Certifying the spin gap of an acyclic C₁₀H₁₂ non-Kekulé diradical in the Pariser–Parr–Pople model

The molecule is C₁₀H₁₂, with the SMILES [CH2]C(=C)C(C=C)=C([CH2])C=C. Its 10 carbons, numbered in that order, have one π orbital each, and the nine bonds are 1–2–3, 4–5–6, 7–8, 9–10, 2–4, 4–7 and 7–9. The Hamiltonian is H = −t Σ hᵢⱼ + U Σ nᵢ↑nᵢ↓ + Σ Vᵢⱼ(nᵢ − 1)(nⱼ − 1), where hᵢⱼ = Σσ (c†ᵢσ cⱼσ + h.c.) hops along a bond. Here t = 2.4 eV and U = 11.26 eV. The geometry is idealized as flat, with bonds of 1.4 Å and 120° angles; 1–2–4–5, 7–4–5–6, 2–4–7–9 and 4–7–9–10 are trans. The last sum has each pair of atoms once. At r Å apart, Vᵢⱼ is Ohno's form U/√(1 + (Ur/14.4)²) rounded to 0.01 eV, which at the shortest distances gives 7.59 eV at 1.40 Å, 5.25 eV at 2.425 Å and 4.68 eV at 2.80 Å.

For 10 π electrons in this finite lattice model, E(S) is the lowest energy with total spin S. Which spin lies lowest, and by how much?

Bounds are rounded outwards (lower ones down, upper ones up). Gaps and ratios come from the rounded numbers.

The Hückel levels are ±5.280, ±3.681, ±2.792, ±1.618 and 0 (twice) eV, so 10 free electrons leave an open shell, with two in the two orbitals at 0 eV. That level is spanned by |1⟩ − |3⟩ and |1⟩ − |4⟩ + |6⟩ + |8⟩. Atoms 1, 3, 4, 6, 8 and 9 form one sublattice, against four in the other, so Ovchinnikov's rule suggests S = 1. The table has the first four of the six possible spins.

S | multiplets | free electrons | E(S) ≤ (Lanczos vector)
0 | 19,404 | −26.74 | −18.568
1 | 29,700 | −26.74 | −18.973
2 | 12,375 | −23.51 | −16.623
3 | 1,925 | −17.92 | −12.568

The trial states suggest Δ = E(0) − E(1) ≈ 0.405 eV, but a positive lower bound on Δ needs a lower bound on E(0) above −18.973 eV. We minimize ⟨H⟩ over moments for which ⟨A†B⟩ is a positive semidefinite matrix, and verify the dual solution in interval arithmetic. The sector enters as ⟨A†Z⟩ = 0 for Z = Σnᵢ − 10 and the total Sᶻ − S and S⁺, which annihilate a multiplet's top state. Moments are averaged over particle–hole conjugation. Rung 0 draws A and B from 1, cᵢσ, nᵢ, nᵢ↑nᵢ↓, cᵢ↑cᵢ↓ and the spins Sᵢ, and each later rung adds a family, all together with adjoints, spin-rotated images and i ↔ j.

rung | added | moments | seconds | E(0) ≥ | E(1) ≥ | Δ ≥ | Δ ≤
0 | – | 214 and 380 | 0.2 | −26.742 | −26.742 | −7.769 | 8.174
1 | nᵢ↓cᵢ↑ on the 10 atoms | 280 and 515 | 0.3 | −22.495 | −22.005 | −3.522 | 3.437
2 | c†ᵢσ cⱼσ′ and cᵢσ cⱼσ′ on the 9 bonds | 535 and 1144 | 1.9 | −19.891 | −19.648 | −0.918 | 1.080
3 | Sᶻᵢcⱼ↑ + S⁻ᵢcⱼ↓ on the 9 bonds | 729 and 1532 | 3.7 | −19.476 | −19.413 | −0.503 | 0.845
4 | nᵢcⱼ↑ on the 9 bonds | 1023 and 2131 | 9.2 | −19.344 | −19.286 | −0.371 | 0.718
5 | c†ⱼ↓cᵢ↑cᵢ↓ on the 9 bonds | 1417 and 2930 | 20 | −19.255 | −19.219 | −0.282 | 0.651

No rung proves Δ > 0: the last leaves 0.687 eV between the bounds on E(0), which is 1.7 times the expected gap. The differences of each rung's two lower bounds, −0.490, −0.243, −0.063, −0.058 and −0.036 eV from rung 1 on, are only estimates, and rungs 1, 2, 3, 4 and 5 have the sign opposite to the trial states'.

Fixing Sᶻ = 0 alone could never prove this order, since the triplet has such a component too. At rung 4 the bound with no condition on the spin is −19.447 eV, against −19.344 eV for S = 0.

Some uncertified moments at rung 5, beside the trial states', are:

moment | S = 0, optimum | S = 0, trial | S = 1, optimum | S = 1, trial
⟨Sᶻ₁⟩ | 0.000 | 0.000 | 0.321 | 0.332
⟨Sᶻ₂⟩ | 0.000 | 0.000 | −0.077 | −0.088
⟨Sᶻ₃⟩ | 0.000 | 0.000 | 0.321 | 0.332
⟨Sᶻ₄⟩ | 0.000 | 0.000 | 0.182 | 0.210
⟨Sᶻ₅⟩ | 0.000 | 0.000 | −0.053 | −0.067
⟨Sᶻ₆⟩ | 0.000 | 0.000 | 0.168 | 0.179
⟨Sᶻ₇⟩ | 0.000 | 0.000 | −0.041 | −0.057
⟨Sᶻ₈⟩ | 0.000 | 0.000 | 0.177 | 0.171
⟨h₁₂⟩ | 1.187 | 1.287 | 1.179 | 1.182
⟨h₂₃⟩ | 1.190 | 1.294 | 1.181 | 1.185
⟨h₂₄⟩ | 0.822 | 0.466 | 0.836 | 0.817
⟨h₄₅⟩ | 1.040 | 1.080 | 0.980 | 0.950
⟨h₄₇⟩ | 0.974 | 0.991 | 0.914 | 0.863
⟨h₅₆⟩ | 1.482 | 1.449 | 1.542 | 1.571
⟨h₇₈⟩ | 1.369 | 1.359 | 1.415 | 1.481
⟨h₇₉⟩ | 0.749 | 0.696 | 0.746 | 0.695
electrons per orbital at −2.792 | 1.922 | 1.916 | 1.922 | 1.921
electrons per orbital at −1.618 | 1.880 | 1.867 | 1.866 | 1.881
electrons per orbital at 0.000 | 1.000 | 1.000 | 1.000 | 1.000
electrons per orbital at 1.618 | 0.120 | 0.132 | 0.134 | 0.119

For the plain Hubbard model on the same graph, in units of t, the first rungs give these lower bounds on Δ.

model | E(1) ≤ | E(0) ≤ | difference | rung 1 | rung 2 | rung 3 | rung 4
Hubbard, U = 1t | −9.070 | −8.966 | 0.104 | −0.284 | −0.231 | −0.074 | −0.059
Hubbard, U = 2t | −7.399 | −7.249 | 0.150 | −0.551 | −0.413 | −0.143 | −0.115
Hubbard, U = 4t | −5.096 | −4.940 | 0.156 | −0.880 | −0.622 | −0.220 | −0.180